The electron repulsion of HBeNC from density matrices under an energy cap

HBeNC is linear, in the order H–Be–N–C along z. It has Be–H = 1.32 Å, Be–N = 1.53 Å and N–C = 1.18 Å. Ĥ is the Coulomb Hamiltonian of 8 electrons (10 more are frozen) in 9 orbitals: 1π⁴ 6σ² 7σ² of Hartree–Fock (RHF) in cc-pVDZ, and the lowest 5 of the 7 virtual combinations closest to the ANO-RCC-MB space. Its rounded integrals define a finite-basis problem, not the continuum one. Energies are in mEh, with totals counted from E(RHF) = −107.559 Eh. The Fock levels are 1π −506 (67% on N), 6σ −492 (47% on H), 7σ −480 (80% on C), 2π 101 (80% on Be), 8σ 296 (67% on Be) and 3π 318 (52% on C). Percentages are uncertified weights of orbitals on atoms and, below, of vectors in excitations i → a of the RHF determinant (only the largest are listed).

ψ is the lowest of 1386 ¹A₁ states (in C₂v), and A is the electron repulsion, Σ1/r_ij over pairs of the 8 active electrons (in Eh). Operators are projected on these states. Enclose ⟨A⟩ in ψ by semidefinite programs over the 504 elements of the one- and two-electron density matrices, given the electron number N, the spin S and an upper bound U on the energy. Bounds are rounded outwards. Widths are taken from the printed bounds; other table entries, intermediate steps and diagnostics use unrounded values.

On the ¹A₁ states, verified factorizations give A₋ = 7.24 ≤ A ≤ A₊ = 13.5. Every state has ⟨O†O⟩ ≥ 0 for O ~ aa (D), a†a† (Q) and a†a (G), and ⟨O†O + OO†⟩ ≥ 0 for aaa (T1) and a†aa (T2). For O ~ a†a that keep its spin and spatial symmetry, the eigenstate ψ also obeys 9 Brillouin equations ⟨[Ĥ, O]⟩ = 0 (B) and, being the lowest, stability, ⟨[O†, [Ĥ, O]]⟩ ≥ 0 (St). So ⟨A⟩ lies between the extremes of A over all density matrices that pass these tests and have ⟨Ĥ⟩ ≤ U; no gap is needed. With U = −71.38, from full CI, verified dual solutions give these intervals, whose widths are in units of 0.121, the distance from RHF's 9.128 to the uncertified true 9.007:
conditions | largest block | seconds | energy ≥ | ⟨A⟩ | width
D and occupations ≤ 2 | 18 | 0.55 | −2150 | [4.21, 10.61] | 53
DQ | 18 | 0.68 | −1074 | [5.09, 9.35] | 35
DQG | 27 | 1.5 | −87 | [8.72, 9.12] | 3.3
DQG + B | 27 | 1.2 | −87 | [8.80, 9.04] | 2.0
DQG + T1 + T2 | 189 | 61 | −72.12 | [8.963, 9.041] | 0.64
DQG + T1 + T2 + B | 189 | 59 | −72.12 | [8.984, 9.020] | 0.30

B removes 40% of the DQG width. It cannot raise the energy bound, since the relaxed set is closed under orbital rotations. T1 and T2 take the distance from that bound to U from 15.62 to 0.74, for which a square-root law predicts a width of 0.4×√(0.74/15.62) ≈ 0.087; it is 0.078. Keeping occupations between 0 and 2, DQG + B gives [8.72, 9.06] without D, [8.77, 9.08] without Q and [5.15, 9.20] without G.

On states of this N and S, with the squares O†O sorted by O's spin, the DQG certificates read, with rounded multipliers, A − 8.72 ⪰ 0.00707(U − Ĥ) + squares, whose mean in ψ includes 63% from singlet G, 13% from triplet G and 9.1% from singlet D; and 9.12 − A ⪰ 0.00550(U − Ĥ) + squares, whose mean in ψ includes 56% from singlet G, 21% from triplet Q and 9.5% from triplet G. DQG's extreme one-electron density matrices (uncertified) differ most in:
element | at the minimum | in ψ | at the maximum
1π–2π | −0.113 | 0.019 | 0.111
1π–3π | 0.093 | 0.018 | −0.057
7σ–8σ | 0.062 | 0.011 | −0.036
1π (one orbital) | 1.908 | 1.953 | 1.953
The minimum has |⟨[Ĥ, O]⟩| = 110 for the rotation of 1π into 2π, and a violated doublet T2 condition, led by a†(7σ) a(7σ) a(3π). The maximum has |⟨[Ĥ, O]⟩| = 140 for the rotation of 1π into 3π, and a violated doublet T2 condition, led by a†(7σ) a(7σ) a(3π).

Looser caps give these intervals, beside the extremes over genuine states under the same cap:
cap U | all ¹A₁ states (uncertified) | DQG | DQG + B | DQG + B + St
none | – | [7.15, 13.50] | [7.24, 13.41] | [7.34, 11.02]
0 (RHF) | [8.57, 9.32] | [8.42, 9.33] | [8.58, 9.19] | [8.58, 9.18]
−66.8 (CISD) | [8.91, 9.10] | [8.69, 9.15] | [8.78, 9.06] | [8.78, 9.06]
−71.38 (full CI) | [9.0043, 9.0100] | [8.72, 9.12] | [8.80, 9.04] | [8.80, 9.04]

Under the RHF cap, DQG + B gives a narrower interval than perfect knowledge of which density matrices belong to states would. With no cap, B and St leave 58% of DQG's interval, and B alone 97%. The RHF value, 9.1278, is first excluded by DQG, and DQG + T1 + T2 + B proves that correlation in this space lowers ⟨A⟩ by 0.107 to 0.144 Eh.